3-state Potts model on the body-centred tetragonal lattice, with J₁, J₂, J₃ and J₅

The infinite body-centred tetragonal lattice consists of the integer points (x, y, z) with all three coordinates even or all odd, with metric R² = x² + y² + 3z². Each site has one of 3 colours s, and H = Σ J δ(sᵢ, sⱼ), counting each pair once, with couplings labelled by symmetry class.

class | R² | example | pairs per site
1 | 4 | (0,0,0) to (2,0,0) | 2
2 | 5 | (0,0,0) to (1,1,1) | 4
3 | 8 | (0,0,0) to (2,2,0) | 2
5 | 13 | (0,0,0) to (3,1,1) | 8

Bound the ground-state energy per site, E₀, for (J₁, J₂, J₃, J₅) = (8, −2, 9, 3), (10, −2, 11, −1), (20, 6, 7, 1) and (4, 1, −2, 1).

With spatial averages P = ⟨δ(sᵢ, sⱼ)⟩, the energy per site is E = 2J₁P₁ + 4J₂P₂ + 2J₃P₃ + 8J₅P₅. An inequality that holds in every state of a small cluster can be averaged over all the cluster's symmetry images. That makes it a linear constraint on these moments in any configuration, periodic or not. Below, a, b, c, … are the values on a cluster's sites, in order, and brackets give the classes of their pairs. Each step adds a constraint that the last optimum violates, and minimizes E again. The steps were picked from a wider search, with the final certificate known.

For (8, −2, 9, 3), E = 16P₁ − 8P₂ + 18P₃ + 24P₅. Term by term, E ≥ −8 at the moments (P₁, P₂, P₃, P₅) = (0, 1, 0, 0).
On the triangle a (0,0,0), b (2,2,0), c (1,1,1) [ac, bc in class 2; ab in 3], weights 1, 1, −1 give ⟨Σ N²⟩ = 3 − 4P₂ + 2P₃ ≥ 1, or L₁ = 1 − 2P₂ + P₃ ≥ 0. Here N is the total weight of the sites of one colour, and 3 integers with a given sum have the least Σ N² when as equal as possible. It was −1 at the last optimum; now linear programming gives E ≥ −4 at (0, 1/2, 0, 0).
On the tetrahedron a (0,0,0), b (2,0,0), c (−1,1,1), d (1,3,1) [ab in 1; ac in 2; cd in 3; ad, bc, bd in 5], unit weights give ⟨Σ N²⟩ = 4 + 2P₁ + 2P₂ + 2P₃ + 6P₅ ≥ 4+1+1, or L₂ = −1 + P₁ + P₂ + P₃ + 3P₅ ≥ 0. It was −1/2; now E ≥ 0 at (0, 1/2, 0, 1/6).
On the tetrahedron a (0,0,0), b (2,0,0), c (0,2,0), d (1,1,1) [ab, ac in 1; ad, bd, cd in 2; bc in 3], weights 1, 1, 1, −1 give ⟨Σ N²⟩ = 4 + 4P₁ − 6P₂ + 2P₃ ≥ 1+1, or L₃ = 1 + 2P₁ − 3P₂ + P₃ ≥ 0. It was −1/2; now E ≥ 2 at (1/4, 1/2, 0, 1/12).
On a (0,0,0), b (2,0,0), c (0,2,0), d (3,1,1), e (1,3,1) [ab, ac in 1; bd, ce in 2; bc, de in 3; ad, ae, be, cd in 5], unit weights give ⟨Σ N²⟩ = 5 + 4P₁ + 4P₂ + 4P₃ + 8P₅ ≥ 4+4+1, or L₄ = −1 + P₁ + P₂ + P₃ + 2P₅ ≥ 0. It was −1/12; now E ≥ 18/7 at (2/7, 4/7, 1/7, 0).
On the tetrahedron a (0,0,0), b (0,2,0), c (1,1,1), d (3,1,1) [ab, cd in 1; ac, bc in 2; ad, bd in 5], weights 1, 1, −1, 1 give ⟨Σ N²⟩ = 4 − 4P₂ + 4P₅ ≥ 1+1, or L₅ = 1 − 2P₂ + 2P₅ ≥ 0. It was −1/7; now E ≥ 30/11 at (3/11, 6/11, 1/11, 1/22).
On a (0,0,0), b (2,0,0), c (0,2,0), d (2,2,0), e (1,1,1) [ab, ac, bd, cd in 1; ae, be, ce, de in 2; ad, bc in 3], weights 1, 1, 1, 1, −2 give ⟨Σ N²⟩ = 8 + 8P₁ − 16P₂ + 4P₃ ≥ 1+1, or L₆ = 3 + 4P₁ − 8P₂ + 2P₃ ≥ 0. It was −1/11; now E ≥ 17/6 at (7/24, 13/24, 1/12, 1/24).
On a (0,0,0), b (2,0,0), c (0,2,0), d (1,1,1), e (3,1,1), f (1,3,1) [ab, ac, de, df in 1; ad, bd, be, cd, cf in 2; bc, ef in 3; ae, af, bf, ce in 5], weights 1, 1, 1, −1, 1, 1 give ⟨Σ N²⟩ = 6 − 2P₂ + 4P₃ + 8P₅ ≥ 4+1+1, or L₇ = −P₂ + 2P₃ + 4P₅ ≥ 0. It was −5/24; now E ≥ 3 at (1/4, 1/2, 0, 1/8).
The certificate is E − 3 = (60/7)L₄ + (13/7)L₆ + (12/7)L₇ + (16/7)P₃, in which no term is negative. From above, a search of periodic cells suggests colour 1 where 5x − y ≡ 0, 2, 6, 20 mod 24; colour 2 for 12, 16, 18, 22; otherwise colour 3 (12-site cell). Per cell 6 of 24, 24 of 48, 0 of 24 and 12 of 96 pairs are alike, which matches the optimum, so E₀ = 3.
Relative to the ordering energy (a uniformly random configuration’s energy minus this one’s), 50/3 − 3 = 41/3, the gap went 80%, 51%, 22%, 7.3%, 3.1%, 2.0%, 1.2%, 0, and dropping one constraint reopens it to 6.2% (L₄) or 1.2% (L₇). Dropping just L₆ costs nothing. For general couplings the multipliers are (8J₁ + 8J₂ + 4J₅)/7 on L₄, (3J₁ − 4J₂ − 2J₅)/14 on L₆, (12J₅ − 4J₁ − 4J₂)/7 on L₇ and (4J₂ + 14J₃ − 3J₁ − 26J₅)/7 on P₃. Varying J₅ alone, the proof holds for 2 ≤ J₅ ≤ 47/13.

For (10, −2, 11, −1), E = 20P₁ − 8P₂ + 22P₃ − 8P₅. With L₁ to L₇, E ≥ −32/3 at (0, 1/3, 0, 1).
On (0,0,0), (3,1,1), (1,3,1) [bc in 3; ab, ac in 5], weights −1, 1, 1 give ⟨Σ N²⟩ = 3 + 2P₃ − 4P₅ ≥ 1, or L₈ = 1 + P₃ − 2P₅ ≥ 0. It was −1; now E ≥ −20/3 at (0, 1/3, 0, 1/2).
On the square a (0,0,0), b (2,0,0), c (0,2,0), d (2,2,0) [ab, ac, bd, cd in 1; ad, bc in 3], unit weights give ⟨Σ N²⟩ = 4 + 8P₁ + 4P₃ ≥ 4+1+1, or L₉ = −1 + 4P₁ + 2P₃ ≥ 0. It was −1; now E ≥ −3 at (1/4, 1/2, 0, 1/2).
On a (0,0,0), b (2,0,0), c (0,2,0), d (1,−1,1), e (−1,1,1) [ab, ac in 1; ad, ae, bd, ce in 2; bc, de in 3; be, cd in 5], weights 1, 1, 1, −1, −1 give ⟨Σ N²⟩ = 5 + 4P₁ − 8P₂ + 4P₃ − 4P₅ ≥ 1, or L₁₀ = 1 + P₁ − 2P₂ + P₃ − P₅ ≥ 0. It was −1/4; now E ≥ −2 at (1/4, 3/8, 0, 1/2).
On the sites of L₄, weights 1, 1, 1, −1, −1 give ⟨Σ N²⟩ = 5 + 4P₁ − 4P₂ + 4P₃ − 8P₅ ≥ 1, or L₁₁ = 1 + P₁ − P₂ + P₃ − 2P₅ ≥ 0. It was −1/8; now E ≥ −5/3 at (1/4, 5/12, 0, 5/12).
On a (0,0,0), b (2,0,0), c (0,2,0), d (2,2,0), e (1,−1,1), f (−1,1,1) [ab, ac, bd, cd in 1; ae, af, be, cf in 2; ad, bc, ef in 3; bf, ce, de, df in 5], weights 1, 1, 1, 1, −1, −1 give ⟨Σ N²⟩ = 6 + 8P₁ − 8P₂ + 6P₃ − 8P₅ ≥ 1+1, or L₁₂ = 2 + 4P₁ − 4P₂ + 3P₃ − 4P₅ ≥ 0. It was −1/3; now E ≥ −1 at (1/4, 1/2, 0, 1/4).
The certificate is E + 1 = 3L₉ + 2L₁₂ + 10P₃. Take colour 1 at (0,0,0); colour 2 at (0,2,0); otherwise colour 3, with periods (1,1,1), (3,−1,−1), (−1,3,−1) (4-site cell). Per cell 2 of 8, 6 of 16, 0 of 8 and 12 of 32 pairs are alike, and the moments are (1/4, 3/8, 0, 3/8), so E₀ = −1.
Relative to the ordering energy, 26/3 + 1 = 29/3, the gap went 100%, 59%, 21%, 10%, 6.9%, 0, and dropping one constraint reopens it to 31% (L₉) or 6.9% (L₁₂). The simpler choice of colour 1 where x + y + z ≡ 0 mod 3; colour 2 for 1; otherwise colour 3 (3-site cell) has moments (0, 1/4, 1/2, 1/2), so the certificate's nonzero terms are L₁₂ = 1/2 and P₃ = 1/2, and it lies 2·(1/2) + 10·(1/2) = 6 above the lower bound.

For (20, 6, 7, 1), E = 40P₁ + 24P₂ + 14P₃ + 8P₅. With L₁ to L₁₂, E ≥ 9 at (0, 0, 1/2, 1/4).
On the tetrahedron a (0,0,0), b (2,0,0), c (1,−1,1), d (1,1,1) [ab, cd in 1; ac, ad, bc, bd in 2], unit weights give ⟨Σ N²⟩ = 4 + 4P₁ + 8P₂ ≥ 4+1+1, or L₁₃ = −1 + 2P₁ + 4P₂ ≥ 0. It was −1; now E ≥ 14 at (0, 1/4, 1/2, 1/8).
On the sites of L₅, unit weights give ⟨Σ N²⟩ = 4 + 4P₁ + 4P₂ + 4P₅ ≥ 4+1+1, or L₁₄ = −1 + 2P₁ + 2P₂ + 2P₅ ≥ 0. It was −1/4; now E ≥ 73/5 at (1/10, 1/5, 3/10, 1/5).
On the sites of L₆, unit weights give ⟨Σ N²⟩ = 5 + 8P₁ + 8P₂ + 4P₃ ≥ 4+4+1, or L₁₅ = −1 + 2P₁ + 2P₂ + P₃ ≥ 0. It was −1/10; now E ≥ 15 at (0, 1/4, 1/2, 1/4).
On a (0,0,0), b (2,0,0), c (0,2,0), d (2,2,0), e (1,−1,1), f (−1,1,1), g (1,1,1) [ab, ac, bd, cd, eg, fg in 1; ae, af, ag, be, bg, cf, cg, dg in 2; ad, bc, ef in 3; bf, ce, de, df in 5], unit weights give ⟨Σ N²⟩ = 7 + 12P₁ + 16P₂ + 6P₃ + 8P₅ ≥ 9+4+4, or L₁₆ = −5 + 6P₁ + 8P₂ + 3P₃ + 4P₅ ≥ 0. It was −1/2; now E ≥ 16 at (0, 1/4, 1/2, 3/8).
The certificate is E − 16 = 4L₉ + 2L₁₃ + 2L₁₆ + 8P₁. Take colour 1 where 3x + 2y + 3z ≡ 0, 2 mod 12; colour 2 for 8, 10; otherwise colour 3 (6-site cell). Per cell 0 of 12, 6 of 24, 6 of 12 and 18 of 48 pairs are alike, which matches the optimum, so E₀ = 16.
Relative to the ordering energy, 86/3 − 16 = 38/3, the gap went 55%, 16%, 11%, 7.9%, 0, and dropping one constraint reopens it to 7.9% (L₉) or 7.9% (L₁₆). Dropping just L₁₃ costs nothing. As P₃ = 1/2 + (1/2)L₉ − 2P₁, any configuration within ε of E₀ has 1/2 − (1/4)ε ≤ P₃ ≤ 1/2 + (1/8)ε.

For (4, 1, −2, 1), E = 8P₁ + 4P₂ − 4P₃ + 8P₅. With L₁ to L₁₆, E ≥ −2 at (0, 1/2, 1, 0).
On (−2,0,0), (0,2,0), (1,1,1) [bc in 2; ab in 3; ac in 5], weights 1, −1, 1 give ⟨Σ N²⟩ = 3 − 2P₂ − 2P₃ + 2P₅ ≥ 1, or L₁₇ = 1 − P₂ − P₃ + P₅ ≥ 0. It was −1/2; now E ≥ −1 at (0, 1/4, 1, 1/4).
The certificate is E + 1 = 3L₁₄ + 2L₁₇ + 2P₁ + 2(1 − P₃). Take colour 1 where x + y + z ≡ 0 mod 4; colour 2 for 3; otherwise colour 3 (4-site cell). Per cell 0 of 8, 4 of 16, 8 of 8 and 8 of 32 pairs are alike, which matches the optimum, so E₀ = −1.
Relative to the ordering energy, 16/3 + 1 = 19/3, the gap went 16%, 0, and dropping one constraint reopens it to 9.0% (L₁₄) or 16% (L₁₇). The simpler choice of colour 1 where x − y ≡ 0 mod 3; colour 2 for 2; otherwise colour 3 (3-site cell) has moments (0, 1/2, 1/2, 0), so the certificate's nonzero term is 1 − P₃ = 1/2, and it lies 2·(1/2) = 1 above the lower bound.

The searches whose results were kept took 4 s.